Local energies for the Bose–Hubbard model on a graph of eight sites and twelve bonds

The bonds ⟨ij⟩ are 1–2, 1–3, 1–4, 2–5, 2–6, 3–7, 3–8, 4–7, 4–8, 5–6, 5–8, 6–7. N bosons have H = −Σ t(bᵢ†bⱼ + bⱼ†bᵢ) + Σ U nᵢ(nᵢ − 1)/2. Enclose the lowest eigenvalue E₀ for
  (a) N = 2; t = 3; U = 20
  (b) N = 2; t = 1; U = 3

Bounds are rounded outwards (lower ones down, upper ones up). Percentages come from the rounded numbers as printed.

(a) Use the symmetric wavefunction ψ of the N positions, labelled by the sites' occupations. A hop from a site with n bosons then carries a factor n. No off-diagonal element is positive, so by Perron–Frobenius some ground state is nonnegative and has every symmetry. Up to the site permutations (1 7 8)(2 6 5), (3 4) and (1 7)(2 6), the amplitudes (with their weights) are ψ₁ on 20000000 (3), ψ₂ on 11000000 (6), ψ₃ on 10100000 (12), ψ₄ on 10001000 (12), ψ₅ on 10000010 (6), ψ₆ on 02000000 (3), ψ₇ on 01100000 (12), ψ₈ on 01001000 (6), ψ₉ on 00200000 (2), ψ₁₀ on 00110000 (2). The weight w counts the configurations that share an amplitude, times N!/Π nᵢ!. H is symmetric for the squared norm Σ wψ², and ⟨H⟩ = Σ wψ(Hψ)/Σ wψ². On the amplitudes, H acts as
  (Hψ)₁ = 20ψ₁ − 6ψ₂ − 12ψ₃
  (Hψ)₂ = −3ψ₁ − 6ψ₄ − 3ψ₆ − 6ψ₇
  (Hψ)₃ = −3ψ₁ − 6ψ₅ − 3ψ₇ − 3ψ₉ − 3ψ₁₀
  (Hψ)₄ = −3ψ₂ − 3ψ₄ − 3ψ₅ − 6ψ₇ − 3ψ₈
  (Hψ)₅ = −12ψ₃ − 6ψ₄
  (Hψ)₆ = −6ψ₂ + 20ψ₆ − 12ψ₈
  (Hψ)₇ = −3ψ₂ − 3ψ₃ − 6ψ₄ − 6ψ₇
  (Hψ)₈ = −6ψ₄ − 6ψ₆ − 6ψ₈
  (Hψ)₉ = −18ψ₃ + 20ψ₉
  (Hψ)₁₀ = −18ψ₃
The row sums are 2, −18, −18, −18, −18, 2, −18, −18, 2, −18, so E₀ ≥ −18 (Gershgorin).

For any positive ψ, the lowest level is a weighted average of the entry-by-entry ratios Hψ/ψ, as the overlap of ψ with that nonnegative ground state shows. So the least ratio is a lower bound (Barta), while ⟨H⟩ is an upper bound. ψ = (6, 13, 12, 15, 14, 6, 15, 12, 6, 13) gives Hψ = (−102, −216, −204, −252, −234, −102, −255, −198, −96, −216), with ratios of about −17, −16.62, −17, −16.8, −16.71, −17, −17, −16.5, −16, −16.62. The least gives E₀ ≥ −17, and ⟨H⟩ = (−1836 − 16848 − 29376 − 45360 − 19656 − 1836 − 45900 − 14256 − 1152 − 5616)/(108 + 1014 + 1728 + 2700 + 1176 + 108 + 2700 + 864 + 72 + 338) ≤ −16.8242.

ψ = (27, 56, 53, 65, 61, 26, 66, 51, 26, 57) gives Hψ = (−432, −945, −894, −1095, −1026, −428, −1113, −852, −434, −954), with ratios of about −16, −16.875, −16.87, −16.85, −16.82, −16.46, −16.86, −16.71, −16.69, −16.74. The least gives E₀ ≥ −135/8 = −16.875, and ⟨H⟩ = (−34992 − 317520 − 568584 − 854100 − 375516 − 33384 − 881496 − 260712 − 22568 − 108756)/(2187 + 18816 + 33708 + 50700 + 22326 + 2028 + 52272 + 15606 + 1352 + 6498) ≤ −16.8260.

Hence −16.875 ≤ E₀ ≤ −16.8260, a gap of 0.29% of the trial energy's depth below the best unsymmetrized configuration (at 0). Numerically (uncertified) E₀ ≈ −16.8265, so the lower bound has 99% of the slack.

(b) Now
  (Hψ)₁ = 3ψ₁ − 2ψ₂ − 4ψ₃
  (Hψ)₂ = −ψ₁ − 2ψ₄ − ψ₆ − 2ψ₇
  (Hψ)₃ = −ψ₁ − 2ψ₅ − ψ₇ − ψ₉ − ψ₁₀
  (Hψ)₄ = −ψ₂ − ψ₄ − ψ₅ − 2ψ₇ − ψ₈
  (Hψ)₅ = −4ψ₃ − 2ψ₄
  (Hψ)₆ = −2ψ₂ + 3ψ₆ − 4ψ₈
  (Hψ)₇ = −ψ₂ − ψ₃ − 2ψ₄ − 2ψ₇
  (Hψ)₈ = −2ψ₄ − 2ψ₆ − 2ψ₈
  (Hψ)₉ = −6ψ₃ + 3ψ₉
  (Hψ)₁₀ = −6ψ₃
The row sums are −3, −6, −6, −6, −6, −3, −6, −6, −3, −6, so E₀ ≥ −6.

ψ = (7, 10, 10, 11, 11, 7, 11, 10, 7, 11) gives Hψ = (−39, −58, −58, −64, −62, −39, −64, −56, −39, −60), with ratios of about −5.57, −5.8, −5.8, −5.82, −5.64, −5.57, −5.82, −5.6, −5.57, −5.45. The least gives E₀ ≥ −64/11 ≥ −5.8182, and ⟨H⟩ = (−819 − 3480 − 6960 − 8448 − 4092 − 819 − 8448 − 3360 − 546 − 1320)/(147 + 600 + 1200 + 1452 + 726 + 147 + 1452 + 600 + 98 + 242) = −9573/1666 ≤ −5.7460.

ψ = (48, 71, 69, 78, 75, 47, 79, 67, 48, 72) gives Hψ = (−274, −409, −397, −449, −432, −269, −454, −384, −270, −414), with ratios of about −5.71, −5.76, −5.75, −5.76, −5.76, −5.72, −5.75, −5.73, −5.625, −5.75. The least gives E₀ ≥ −409/71 ≥ −5.7606, and ⟨H⟩ = (−39456 − 174234 − 328716 − 420264 − 194400 − 37929 − 430392 − 154368 − 25920 − 59616)/(6912 + 30246 + 57132 + 73008 + 33750 + 6627 + 74892 + 26934 + 4608 + 10368) ≤ −5.7486.

Hence −5.7606 ≤ E₀ ≤ −5.7486, a gap of 0.21% of the trial energy's depth below the best unsymmetrized configuration (at 0). Numerically E₀ ≈ −5.7487, so the lower bound has over 99% of the slack.